Four spins coupled to three boson modes

X and Z are Pauli matrices, a string is a product of them, and a₁, a₂ and a₃ annihilate bosons. Enclose the lowest eigenvalue E₀ of
  (a) H = −Z₁Z₂ − Z₃Z₄ − 3X₁ − X₂ − 2X₃ − 4X₄ + a₁†a₁ + (a₁ + a₁†)(Z₁ + Z₂) + 4a₂†a₂ + (a₂ + a₂†)(Z₁ − Z₂ + 2Z₃) + 2a₃†a₃ + (a₃ + a₃†)(−Z₁ + 2Z₂ + Z₃ + 2Z₄)
  (b) H = −Z₁Z₂ + Z₃Z₄ − 4X₁ − 4X₂ − X₃ − X₄ + 2a₁†a₁ + (a₁ + a₁†)(2Z₁ + Z₂) + a₂†a₂ + (a₂ + a₂†)(−Z₁ + Z₂ + 2Z₃) + 2a₃†a₃ + (a₃ + a₃†)(Z₁ + 2Z₂ + 2Z₃ − Z₄)
  (c) H = −2Z₁Z₂ + Z₃Z₄ − X₁ − X₂ − 2X₃ − 3X₄ + 2a₁†a₁ + (a₁ + a₁†)(Z₁ + Z₂) + 4a₂†a₂ + (a₂ + a₂†)(2Z₁ + Z₂ − Z₃) + a₃†a₃ + (a₃ + a₃†)(Z₁ + 2Z₂ − Z₃ + 2Z₄)

Bounds are rounded outwards (lower ones down, upper ones up). Percentages come from the rounded numbers as printed.

(a) A mode of frequency ω that couples to a spin operator Q has ωa†a + (a + a†)Q = ω(a + Q/ω)†(a + Q/ω) − Q²/ω. The first term is nonnegative, and is dropped. Here Q²/ω is
  (Z₁ + Z₂)²/1 = 2 + 2Z₁Z₂, for a₁
  (Z₁ − Z₂ + 2Z₃)²/4 = 3/2 − (1/2)Z₁Z₂ + Z₁Z₃ − Z₂Z₃, for a₂
  (−Z₁ + 2Z₂ + Z₃ + 2Z₄)²/2 = 5 − 2Z₁Z₂ − Z₁Z₃ − 2Z₁Z₄ + 2Z₂Z₃ + 4Z₂Z₄ + 2Z₃Z₄, for a₃
so H ≥ −17/2 + K, with K = −(1/2)Z₁Z₂ − 3Z₃Z₄ − 3X₁ − X₂ − 2X₃ − 4X₄ − Z₂Z₃ + 2Z₁Z₄ − 4Z₂Z₄. On any set of mutually anticommuting strings P, Σ⟨P⟩² ≤ 1, because the operator Σ⟨P⟩P has the mean Σ⟨P⟩² and squares to that same number. These inequalities can be added with weights. The weighted sets
  1 × {Z₁Z₂, X₁}
  2 × {X₂, Z₂Z₃}
  4 × {X₁, Z₁Z₄}
  7 × {X₄, Z₂Z₄}
  4 × {Z₃Z₄, X₃}
  1 × {Z₃Z₄, X₄}
add up to ⟨Z₁Z₂⟩² + 5⟨Z₃Z₄⟩² + 5⟨X₁⟩² + 2⟨X₂⟩² + 4⟨X₃⟩² + 8⟨X₄⟩² + 2⟨Z₂Z₃⟩² + 4⟨Z₁Z₄⟩² + 7⟨Z₂Z₄⟩² ≤ 19. By Cauchy–Schwarz, with each squared coupling divided by its coefficient in that sum,
  ⟨K⟩² ≤ 19·((1/4)/1 + 9/5 + 9/5 + 1/2 + 4/4 + 16/8 + 1/2 + 4/4 + 16/7) = 29621/140,
so E₀ ≥ −23.0458.

For an upper bound, give the spins (⟨Z⟩, ⟨X⟩) = (−0.8, 0.6), (1, 0), (0.96, 0.28), (0.96, 0.28), so that ⟨Q⟩ is 0.2 for a₁, 0.12 for a₂ and 5.68 for a₃. A coherent state with a = −⟨Q⟩/ω adds −⟨Q⟩²/ω, and ⟨H⟩ = 0.8 − 0.96·0.96 − 3·0.6 − 2·0.28 − 4·0.28 − 0.04 − 0.25·0.0144 − 0.5·32.2624 = −19.7764.

Hence −23.0458 ≤ E₀ ≤ −19.7764, a gap of 17% of the trial energy's depth below the mean over all spin states with no bosons (at 0).

(b) Here Q²/ω is
  (2Z₁ + Z₂)²/2 = 5/2 + 2Z₁Z₂, for a₁
  (−Z₁ + Z₂ + 2Z₃)²/1 = 6 − 2Z₁Z₂ − 4Z₁Z₃ + 4Z₂Z₃, for a₂
  (Z₁ + 2Z₂ + 2Z₃ − Z₄)²/2 = 5 + 2Z₁Z₂ + 2Z₁Z₃ − Z₁Z₄ + 4Z₂Z₃ − 2Z₂Z₄ − 2Z₃Z₄, for a₃
so H ≥ −27/2 + K, with K = −3Z₁Z₂ + 3Z₃Z₄ − 4X₁ − 4X₂ − X₃ − X₄ + 2Z₁Z₃ − 8Z₂Z₃ + Z₁Z₄ + 2Z₂Z₄. The weighted sets
  3 × {Z₁Z₂, X₁}
  2 × {X₁, Z₁Z₃}
  8 × {X₂, Z₂Z₃}
  1 × {X₁, Z₁Z₄}
  1 × {X₂, Z₂Z₄}
  1 × {X₄, Z₂Z₄}
  2 × {Z₃Z₄, X₃}
  1 × {Z₃Z₄, X₄}
add up to 3⟨Z₁Z₂⟩² + 3⟨Z₃Z₄⟩² + 6⟨X₁⟩² + 9⟨X₂⟩² + 2⟨X₃⟩² + 2⟨X₄⟩² + 2⟨Z₁Z₃⟩² + 8⟨Z₂Z₃⟩² + ⟨Z₁Z₄⟩² + 2⟨Z₂Z₄⟩² ≤ 19. By Cauchy–Schwarz,
  ⟨K⟩² ≤ 19·(9/3 + 9/3 + 16/6 + 16/9 + 1/2 + 1/2 + 4/2 + 64/8 + 1 + 4/2) = 4180/9,
so E₀ ≥ −35.0510.

For an upper bound, give the spins (⟨Z⟩, ⟨X⟩) = (0.8, 0.6), (0.96, 0.28), (1, 0), (−0.96, 0.28), so that ⟨Q⟩ is 2.56 for a₁, 2.16 for a₂ and 5.68 for a₃. Then ⟨H⟩ = −0.8·0.96 − 0.96 − 4·0.6 − 4·0.28 − 0.28 − 0.5·6.5536 − 4.6656 − 0.5·32.2624 = −29.6016.

Hence −35.0510 ≤ E₀ ≤ −29.6016, a gap of 18% of the trial energy's depth below the mean over all spin states with no bosons (at 0).

(c) Here Q²/ω is
  (Z₁ + Z₂)²/2 = 1 + Z₁Z₂, for a₁
  (2Z₁ + Z₂ − Z₃)²/4 = 3/2 + Z₁Z₂ − Z₁Z₃ − (1/2)Z₂Z₃, for a₂
  (Z₁ + 2Z₂ − Z₃ + 2Z₄)²/1 = 10 + 4Z₁Z₂ − 2Z₁Z₃ + 4Z₁Z₄ − 4Z₂Z₃ + 8Z₂Z₄ − 4Z₃Z₄, for a₃
so H ≥ −25/2 + K, with K = −8Z₁Z₂ + 5Z₃Z₄ − X₁ − X₂ − 2X₃ − 3X₄ + 3Z₁Z₃ + (9/2)Z₂Z₃ − 4Z₁Z₄ − 8Z₂Z₄. The weighted sets
  5 × {Z₁Z₂, X₁}
  3 × {Z₁Z₂, X₂}
  3 × {X₃, Z₁Z₃}
  1 × {X₂, Z₂Z₃}
  3 × {X₃, Z₂Z₃}
  4 × {X₄, Z₁Z₄}
  8 × {X₄, Z₂Z₄}
  3 × {Z₃Z₄, X₃}
  2 × {Z₃Z₄, X₄}
add up to 8⟨Z₁Z₂⟩² + 5⟨Z₃Z₄⟩² + 5⟨X₁⟩² + 4⟨X₂⟩² + 9⟨X₃⟩² + 14⟨X₄⟩² + 3⟨Z₁Z₃⟩² + 4⟨Z₂Z₃⟩² + 4⟨Z₁Z₄⟩² + 8⟨Z₂Z₄⟩² ≤ 32. By Cauchy–Schwarz,
  ⟨K⟩² ≤ 32·(64/8 + 25/5 + 1/5 + 1/4 + 4/9 + 9/14 + 9/3 + (81/4)/4 + 16/4 + 64/8) = 348766/315,
so E₀ ≥ −45.7746.

For an upper bound, give the spins (⟨Z⟩, ⟨X⟩) = (1, 0), (1, 0), (−1, 0), (1, 0), so that ⟨Q⟩ is 2 for a₁, 4 for a₂ and 6 for a₃. Then ⟨H⟩ = −2 − 1 − 0.5·4 − 0.25·16 − 36 = −45.

Hence −45.7746 ≤ E₀ ≤ −45, a gap of 1.7% of the trial energy's depth below the mean over all spin states with no bosons (at 0).